A particle in a convex hexagon

The vertices are A(2, 0), B(5, 0), C(6, 4), D(1, 6), E(0, 2) and F(0, 1). Bound the lowest eigenvalue λ of the continuum −∇² with hard walls.

Bounds are rounded outwards (lower ones down, upper ones up), and mean energies are rounded up. Gaps and errors come from the printed bounds.

Each side has a linear function d that vanishes on it, and a point's distance from it is d/|∇d|.

side | function | length | value at (3, 5/2) | length/distance
AB | d₁ = y | 3 | 5/2 | 6/5
BC | d₂ = y + 20 − 4x | √17 | 21/2 | 34/21
CD | d₃ = 32 − 2x − 5y | √29 | 27/2 | 58/27
DE | d₄ = 4x + 2 − y | √17 | 23/2 | 34/23
EF | d₅ = x | 1 | 3 | 1/3
FA | d₆ = x + 2y − 2 | √5 | 6 | 5/6

The area is S = 26, the perimeter P = 19.867, and the last column adds up to Q = 7.6121. As 11d₁ + 2d₃ + d₄ = 66, the inradius is R ≤ 66/(11 + 2√29 + √17) ≤ 2.549. With j = 2.4048255… the first zero of J₀, the classical inequalities for convex regions give:

name | inequality | bound
Hersch | λ ≥ (π/2R)² | 0.3797
Makai | λ ≥ (πP/4S)² | 0.3601
Faber–Krahn | λ ≥ πj²/S | 0.6987
Pólya–Szegő | λ ≤ j²Q/2S | 0.8466
Pólya | λ ≤ (πP/2S)² | 1.441

Next, |∇ψ|² = (1/10)(∂xψ + 3∂yψ)² + (1/10)(3∂xψ − ∂yψ)². The longest chords in these directions are (28/17)×(1, 3) (between A and (62/17, 84/17)) and (22/13)×(3, −1) (between E and (66/13, 4/13)). On a chord t×v, the squared derivative along v costs at least π²/t², so λ ≥ π²(289/7840 + 169/4840) ≥ 0.7084.

Barta's bound is the infimum of −∇²φ/φ for a positive φ. With φ = d₁^0.7 d₂^0.8 d₃^0.9 d₄ d₆^0.3 that ratio is

0.21/d₁² + 2.72/d₂² + 2.61/d₃² + 1.05/d₆² − 1.12/(d₁d₂) + 6.3/(d₁d₃) + 1.4/(d₁d₄) − 0.84/(d₁d₆) − 4.32/(d₂d₃) + 27.2/(d₂d₄) + 0.96/(d₂d₆) + 5.4/(d₃d₄) + 6.48/(d₃d₆) − 1.2/(d₄d₆).

Exact Bernstein coefficients on 15 triangles show it to be at least 0.543. At (2.9, 2.5), where d = (2.5, 10.9, 13.7, 11.1, 2.9, 5.9), it is 0.5451. This bound is below Faber–Krahn's.

Crouzeix–Raviart elements prove λ₂ ≥ 1.78, so Temple's bound is mean − variance/(1.78 − mean). The trial states are d₁d₂d₃d₄d₅d₆ times a polynomial. The mean energy and variance below belong to the polynomial that is best for Temple, and Rayleigh's upper bound has its own.

degree | terms | mean | variance | Temple | Rayleigh | gap/Rayleigh | time
0 | 1 | 1.003 | 0.5817 | 0.254 | 1.003 | 75% | 8 ms
1 | 3 | 0.8546 | 0.2086 | 0.6291 | 0.8194 | 23% | 9 ms
2 | 6 | 0.8998 | 0.2217 | 0.6479 | 0.7805 | 17% | 10 ms
4 | 15 | 0.9470 | 0.2136 | 0.6905 | 0.7572 | 8.8% | 20 ms
6 | 28 | 0.9348 | 0.1936 | 0.7057 | 0.7504 | 6.0% | 30 ms
8 | 45 | 0.9193 | 0.1774 | 0.7131 | 0.7480 | 4.7% | 50 ms

Lehmann–Goerisch with 661 quintic finite-element functions gives 0.7461253 ≤ λ ≤ 0.7461256. Measured from the latter, Temple's error at degree 8 is about 18 times Rayleigh's. At E, with 166.0°, ψ grows as r^1.08, but these polynomials as r².